A wire network of eight cells at flux 1/3 per square

· 1 2 3 4 5
6 6 2 3 4 ·
7 8 8 3 · ·

Equal digits mark the unit squares of one cell, and thin wires follow the cells' outlines. With f = 1/3 flux quanta per square, bound the lowest eigenvalue λ of (−i d/ds − a)², where a is the vector potential along a wire and junctions are Kirchhoff. In a superconductor, λ sets the Little–Parks shift of Tc.

Bounds are rounded outwards (lower ones down, upper ones up). Percentages come from the printed bounds.

From the picture's lower left corner, the junctions are at A(2, 3), B(3, 3), C(4, 3), D(5, 3), E(1, 2), F(2, 2), G(5, 2), H(0, 1), I(1, 1), J(2, 1), K(3, 1), L(4, 1), M(1, 0), N(3, 0). A ring of length P whose flux is δ from an integer costs at least (2πδ/P)². Share out each wire's kinetic energy among rings:

cells enclosed | wires | P | flux | level | share | share×level ≥
1 | AE AF EF | 4 | 1/3 | π²/36 | 1/4 | 0.0685
2 | AB AF BK FJ JK | 6 | 2/3 | π²/81 | 1/4 | 0.0304
4 | CD CL DG GL | 6 | 2/3 | π²/81 | 1/4 | 0.0304
5 | DG DG′ | 4 | 1/3 | π²/36 | 1/4 | 0.0685
6 | EF EH FJ HI IJ | 6 | 2/3 | π²/81 | 1/4 | 0.0304
7 | HI HM IM | 4 | 1/3 | π²/36 | 1/4 | 0.0685
8 | IJ IM JK KN MN | 6 | 2/3 | π²/81 | 1/4 | 0.0304
2, 3 | AB AF BC CL FJ JK KN LN | 10 | 5/3 | π²/225 | 1/4 | 0.0109
3, 4 | BC BK CD DG GL KN LN | 10 | 5/3 | π²/225 | 1/2 | 0.0219
1, 2, 6 | AB AE BK EH HI IJ JK | 10 | 5/3 | π²/225 | 1/4 | 0.0109
2, 3, 8 | AB AF BC CL FJ IJ IM LN MN | 12 | 7/3 | π²/324 | 1/4 | 0.0076

No wire's shares may exceed 1 in all, and each wire collects share×level from every ring through it. The phase θ is for later.

wire | cells beside it | ℓ | θ = 2πf∫x dy | share used | cost per probability
AB | 2 | 1 | 0 | 1 | 0.0304 + 0.0109 + 0.0109 + 0.0076 = 0.0598
AE | 1 | 2 | −2π/3 | 1/2 | 0.0685 + 0.0109 = 0.0794
AF | 1, 2 | 1 | −4π/3 | 1 | 0.0685 + 0.0304 + 0.0109 + 0.0076 = 0.1174
BC | 3 | 1 | 0 | 1 | 0.0109 + 0.0219 + 0.0076 = 0.0404
BK | 2, 3 | 2 | −4π | 1 | 0.0304 + 0.0219 + 0.0109 = 0.0632
CD | 4 | 1 | 0 | 3/4 | 0.0304 + 0.0219 = 0.0523
CL | 3, 4 | 2 | −16π/3 | 3/4 | 0.0304 + 0.0109 + 0.0076 = 0.0489
DG | 4, 5 | 1 | −10π/3 | 1 | 0.0304 + 0.0685 + 0.0219 = 0.1208
DG′ | 5 | 3 | −4π | 1/4 | 0.0685
EF | 1, 6 | 1 | 0 | 1/2 | 0.0685 + 0.0304 = 0.0989
EH | 6 | 2 | 0 | 1/2 | 0.0304 + 0.0109 = 0.0413
FJ | 2, 6 | 1 | −4π/3 | 1 | 0.0304 + 0.0304 + 0.0109 + 0.0076 = 0.0793
GL | 4 | 2 | −10π/3 | 3/4 | 0.0304 + 0.0219 = 0.0523
HI | 6, 7 | 1 | 0 | 3/4 | 0.0304 + 0.0685 + 0.0109 = 0.1098
HM | 7 | 2 | 0 | 1/4 | 0.0685
IJ | 6, 8 | 1 | 0 | 1 | 0.0304 + 0.0304 + 0.0109 + 0.0076 = 0.0793
IM | 7, 8 | 1 | −2π/3 | 3/4 | 0.0685 + 0.0304 + 0.0076 = 0.1065
JK | 2, 8 | 1 | 0 | 1 | 0.0304 + 0.0304 + 0.0109 + 0.0109 = 0.0826
KN | 3, 8 | 1 | −2π | 1 | 0.0304 + 0.0109 + 0.0219 = 0.0632
LN | 3 | 2 | −8π/3 | 1 | 0.0109 + 0.0219 + 0.0076 = 0.0404
MN | 8 | 2 | 0 | 1/2 | 0.0304 + 0.0076 = 0.0380

The cheapest wire bounds the whole, so λ ≥ 0.0380, set by MN. From above, London's trial state has constant modulus. If its phase winds (0, 1, 1, 1, 0, 1, 0, 1) times around the cells, its loop currents 2πj obey Kirchhoff's equations, with lengths as resistances and winding − flux as the source:

4j₁ − j₂ − j₆ = −1/3
−j₁ + 6j₂ − 2j₃ − j₆ − j₈ = 1 − 2/3
−2j₂ + 8j₃ − 2j₄ − j₈ = 1 − 1
−2j₃ + 6j₄ − j₅ = 1 − 2/3
−j₄ + 4j₅ = −1/3
−j₁ − j₂ + 6j₆ − j₇ − j₈ = 1 − 2/3
−j₆ + 4j₇ − j₈ = −1/3
−j₂ − j₃ − j₆ − j₇ + 6j₈ = 1 − 2/3

Thus j ≈ (−0.043621, 0.089478, 0.047688, 0.060065, −0.068317, 0.069369, −0.045388, 0.082413), and Σj×(right side) ≈ 0.15288. Times 4π², over the total length 31, this gives λ ≤ 0.1947. The windings (0, 1, 1, 1, 0, 1, 0, 0) give the next-lowest value, 0.2482.

Solving on each wire gives an exact count. The levels below k² number Σ⌊kℓ/π⌋ plus the negative pivots of the Hermitian matrix with diagonal Σ cot kℓ and off-diagonals −Σexp(iθ)/sin kℓ.

Here every kℓ is below π, so only the pivots count.

k | pivots, A to N | count
0.3878 | 5.92, 4.73, 4.44, 3.75, 4.02, 4.37, 2.47, 3.82, 5.51, 4.44, 3.66, 1.41, 2.44, 0.0031 | 0
0.3879 | 5.91, 4.73, 4.44, 3.75, 4.01, 4.37, 2.47, 3.82, 5.51, 4.44, 3.66, 1.41, 2.44, −0.00014 | 1

The count gives 0.150388 ≤ λ ≤ 0.150467. The rings reach 25% of that upper bound, and London's exceeds it by 29%.

The three methods at this and other fields:

flux f | rings' bound, best shares | λ | London's bound | windings
1/20 | 0.0175 | 0.0373 to 0.0374 | 0.0384 | (0, 0, 0, 0, 0, 0, 0, 0)
1/10 | 0.0444 | 0.0896 to 0.0897 | 0.121 | (0, 0, 1, 0, 0, 0, 0, 0)
1/5 | 0.0691 | 0.180 to 0.181 | 0.210 | (0, 0, 1, 0, 0, 1, 0, 0)
3/10 | 0.0780 | 0.170 to 0.171 | 0.228 | (0, 0, 1, 1, 0, 1, 0, 1)
1/3 | 0.0403 | 0.150388 to 0.150467 | 0.195 | (0, 1, 1, 1, 0, 1, 0, 1)
2/5 | 0.0390 | 0.123 to 0.124 | 0.163 | (0, 1, 1, 1, 0, 1, 0, 1)
1/2 | 0.0951 | 0.188 to 0.189 | 0.288 | (0, 1, 2, 1, 0, 1, 1, 1)